A moment hierarchy for spins 1 on an 11-site fragment of the body-centred cubic lattice

All 11 sites have spin s = 1. H = Σ J Sᵢ·Sⱼ over 14 bonds:
J = 1 on 1–2, 2–5, 2–6, 3–5, 3–6, 4–7, 5–8, 6–8, 7–9, 7–10, 8–9, 8–10, 9–11, 10–11
It has 177,147 states and 8 site symmetries. Enclose its ground-state energy E₀.

Bounds are rounded outwards (lower ones down, upper ones up). Gaps and percentages come from the printed bounds.

Luttinger–Tisza. As a matrix, J + diag(μ) ⪰ 0 for μ = 1 on {1,4}, 3 on {2,5,6,7,9,10}, 2 on {3,11} and 4 on {8}. Then H + ½Σ μSᵢ² is a sum of squares, and E₀ ≥ −½Σ μ s(s+1) = −½(2×1×2 + 6×3×2 + 2×2×2 + 4×2) ≥ −28.000. With s² instead, unentangled states have ⟨H⟩ ≥ −14.000.

Or split H into solvable pieces and their symmetry images, and add up the minima. S(A) sums the spins on the sites A:
  S₈·S(5,6,9,10) ≥ −1×(4 + 1) = −5
  S₂·S(1,5,6) ≥ −1×(3 + 1) = −4; likewise S₇·S(4,9,10)
  S₃·S(5,6) ≥ −1×(2 + 1) = −3; likewise S₁₁·S(9,10)
So E₀ ≥ −5 − 2×4 − 2×3 = −19. Luttinger–Tisza's optimum would make S₈·S(5,6,9,10) ≈ −8.0, below its minimum.

From above, couple spins of sizes a and b to c (a ⊗ b → c), step by step. In a coupled state Sᵢ acts as gᵢS(A) (projection theorem), with g = 1 at first. Joining A to B adds the energy K times the product S(A)·S(B), where K = Σ J gᵢgⱼ over the bonds between them:
  Align S(1,5,6) to 3: g = 1/3.
  Align S(2,3) to 2: g = 1/2.
  Align S(4,9,10) to 3: g = 1/3.
  Align S(7,11) to 2: g = 1/2.
  S(1,5,6) with S(2,3), 3 ⊗ 2 → 1: product (2 − 12 − 6)/2 = −8, K = 5×1×(1/3)×(1/2) = 5/6, energy −20/3; g scales by (12 − 8)/2 = 2 and −1.
  S(4,9,10) with S(7,11), 3 ⊗ 2 → 1: product (2 − 12 − 6)/2 = −8, K = 5×1×(1/3)×(1/2) = 5/6, energy −20/3; g scales by (12 − 8)/2 = 2 and −1.
  S(1,2,3,5,6) with S(4,7,9,10,11), 1 ⊗ 1 → 2: product (6 − 2 − 2)/2 = 1, K = 0, energy 0; g scales by 1/2 and 1/2.
  S(1…7,9,10,11) with S₈, 2 ⊗ 1 → 1: product (2 − 6 − 2)/2 = −3, K = 4×1×(1/3) = 4/3, energy −4.
So E₀ ≤ −2×20/3 − 4 = −52/3, with S = 1.

Matrix-product states of spin 1 keeping 10, 30 and 51 multiplets (0.5 s) certify E₀ ≤ −18.046, −18.048 and −18.048. From below, minimize ⟨H⟩ over moments that obey ⟨O†O⟩ ≥ 0 for O in a growing span of operators, and two commutator conditions that any ground state meets. Quadratics are Sᵢ·Sⱼ, Sᵢ×Sⱼ and the symmetric traceless tensors SᵢᵃSⱼᵇ (also with i = j). Gaps are relative to the best trial energy, −18.048:
  the identity and the 11 spins, which is Luttinger–Tisza with the best μ (21 moments, <0.1 s): E₀ ≥ −28.000, gap 55%
  + quadratics on the 14 bonds (120 moments, <0.1 s): E₀ ≥ −18.527, gap 2.7%
  + quadratics on 30 pairs within distance 2 (274 moments, 0.1 s): E₀ ≥ −18.255, gap 1.1%
  + quadratics on all 55 pairs (442 moments, 0.2 s): E₀ ≥ −18.158, gap 0.61%
  + ⟨[H, Sᵢ·Sⱼ×Sₖ]⟩ = 0 (442 moments, 0.2 s): E₀ ≥ −18.143, gap 0.53%
  + ⟨[O†, [H, O]]⟩ ≥ 0 (442 moments, 0.7 s): E₀ ≥ −18.132, gap 0.47%
  + Sᵢ(Sⱼ·Sₖ) and Sᵢ·Sⱼ×Sₖ on connected sites (1026 moments, 1 s): E₀ ≥ −18.069, gap 0.12%
So −1.6427 ≤ E₀/11 ≤ −1.6407. Entanglement gains at least −14 + 18.048 = 4.048, and the enclosure's width, 0.021, is 0.52% of that.

The quadratics gain 9.842 in reaching −18.158. That bound falls to −18.820 (7% of the gain lost) without Sᵢ·Sⱼ, falls to −21.673 (36% of the gain lost) without Sᵢ×Sⱼ and falls to −18.165 (under 1% of the gain lost) without the tensors.

Uncertified mean ⟨Sᵢ·Sⱼ⟩ in the last relaxation (trial state in brackets), for 30 of the 55 pairs:
  distance 1: −1.468 (−1.470) on 2 pairs like 1–2, −1.199 (−1.198) on 4 pairs like 2–5, −1.419 (−1.416) on 4 pairs like 3–5, −1.165 (−1.164) on 4 pairs like 5–8
  distance 2: 0.888 (0.892) on 4 pairs like 1–5, 0.932 (0.932) on 2 pairs like 2–3, 0.824 (0.826) on 2 pairs like 2–8
  distance 3: −0.951 (−0.956) on 2 pairs like 1–3
  distance 4: 0.674 (0.682) on 4 pairs like 1–9
  distance 5: −0.630 (−0.635) on 2 pairs like 1–7
The pieces' gap of 5.3% arises as the trial state's unrounded correlations give S₈·S(5,6,9,10) ≈ −4.65 against −5, S₂·S(1,5,6) ≈ −3.87 against −4 and S₃·S(5,6) ≈ −2.83 against −3.

With ⟨H⟩ at most the trial energy, quadratics and commutators certify that in any ground state ⟨Sᵢ·Sⱼ⟩, averaged over the 4 pairs like 5–8, is in [−1.188, −1.135], below the unentangled limit −1. Likewise 1.3 ≤ S(S+1) ≤ 2.7, so the total spin is 1. As no loop is frustrated, Lieb–Mattis agrees.